Exact dimer ground states of a spin-1 chain with one dimer and a lone spin per cell

Each cell n ∈ ℤ has spins aₙ, bₙ and cₙ of length 1 (ħ = 1), in that order. With Tₙ = aₙ + bₙ,

H = D + λV, D = Σₙ 0.5 Tₙ², V = Σₙ [bₙ·Tₙ₊₁ + 2 cₙ·Tₙ + bₙ₊₁·Tₙ].

Singlets on these dimers have energy 0. Bracket the range −λ₋ ≤ λ ≤ λ₊ in which no state is lower.

Bounds are rounded outwards (lower ones down, upper ones up), but values after ≈ are rounded to the nearest. Percentages come from the printed bounds.

If C is a spin, or a sum of spins, outside a dimer of total spin T, and has length at most ℓ, then −r T²/2 ≤ C·T ≤ ℓ T²/2, with r = 1 for ℓ = ½ and ℓ + 1 otherwise, the triplet being the worst case. H ≥ 0 as long as each dimer's term in D pays for its terms in λV.

For λ > 0, the terms of V, grouped by dimer, obey (bₙ₋₁ + cₙ + bₙ₊₁)·Tₙ + cₙ·Tₙ ≥ −(4 + 2) Tₙ²/2, so λ₊ ≥ 1/6. H is also the sum of the translates of

0.25 T₁² + 0.25 T₂² + λ[b₁·T₂ + c₁·T₁ + c₂·T₂ + b₂·T₁],

which on a₁…c₂ first turns negative at |λ| = 0.1781 for total spin 0, 0.1764 for 1, 0.2490 for 2 and 0.3858 for 3 (and no sooner for any other), so λ₊ ≥ 0.176.

Any state with ⟨λV⟩ < 0 wins once |λ| > ⟨D⟩/|⟨V⟩|. Trial states that gained little or nothing are left out. As a product state that repeats every two cells, couple c₁ + b₂ (spin 2) with b₁ to total spin 1, pointing down, so that, for example, ⟨b₁·c₁⟩ = −3/2, ⟨cᶻ₁⟩ = −3/4 and ⟨bᶻ₁⟩ = 1/2; couple a₂ with c₂ to a singlet, so that ⟨a₂·c₂⟩ = −2; point a₁ up. Per cell this has ⟨D⟩ = 9/4 and ⟨V⟩ = −55/8, so λ₊ ≤ 18/55 ≈ 0.3273. The best state of a finite run, with singlets and unpolarized lone spins elsewhere, gives λ₊ ≤ 1/4 on a₁b₁c₁ (total spin 0), 0.2348 on a₁…b₂ (0), 0.2227 on a₁…c₂ (0) and 0.2166 on a₁…b₃ (1). Matrix-product states of bond dimension χ give λ₊ ≤ 0.8041/3.9466 ≤ 0.2038 (χ = 8) and 0.6944/3.4484 ≤ 0.2014 (χ = 16). Sharing each term among its copies in a cluster, equally or optimally, gives these lower bounds on λ₊:

best cluster tried of each length | equal shares | optimized | short of 0.2014 by | time
a₁…b₂ | 0.117 | 0.169 | 16% | 0.04 s
a₁…c₂ | 0.176 | 0.176 | 13% | 0.07 s
b₁…b₃ | 0.113 | 0.182 | 9.6% | 0.2 s
a₁…b₃ | 0.144 | 0.188 | 6.7% | 3 s

So 0.188 ≤ λ₊ ≤ 0.2014. The lower bound comes from the row a₁…b₃, and the upper from the state with χ = 16, by separate certificates that are not printed.

For λ < 0, the terms of −V, grouped by dimer, obey −(bₙ₋₁ + cₙ + bₙ₊₁)·Tₙ − cₙ·Tₙ ≥ −(3 + 1) Tₙ²/2, so λ₋ ≥ 1/4. H is also the sum of the translates of

0.25 T₁² + 0.25 T₂² + λ[b₁·T₂ + c₁·T₁ + c₂·T₂ + b₂·T₁],

which on a₁…c₂ first turns negative at |λ| = 0.3179 for total spin 1, 0.2848 for 2, 0.2643 for 3 and 0.2932 for 4 (and no sooner for any other), so λ₋ ≥ 0.264.

As a product state that repeats every cell, point a₁, b₁, c₁ up. Per cell this has ⟨D⟩ = 3 and ⟨V⟩ = 8, so λ₋ ≤ 3/8 ≈ 0.3750. Finite runs give λ₋ ≤ 0.3481 on a₁…c₂ (total spin 3) and 0.3306 on a₁…b₃ (3). Matrix-product states give λ₋ ≤ 1.3369/4.3239 ≤ 0.3092 (χ = 4), 0.8261/2.9038 ≤ 0.2845 (χ = 8) and 0.6667/2.3699 ≤ 0.2814 (χ = 16). Clusters give these lower bounds on λ₋:

best cluster tried of each length | equal shares | optimized | short of 0.2814 by | time
a₁…b₂ | 0.209 | 0.259 | 8.0% | 0.03 s
a₁…c₂ | 0.264 | 0.264 | 6.2% | 0.06 s
a₁…a₃ | 0.264 | 0.264 | 6.2% | 0.2 s
a₁…b₃ | 0.220 | 0.2733 | 2.9% | 3 s

So 0.2733 ≤ λ₋ ≤ 0.2814. The lower bound comes from the row a₁…b₃, and the upper from the state with χ = 16, by separate certificates that are not printed.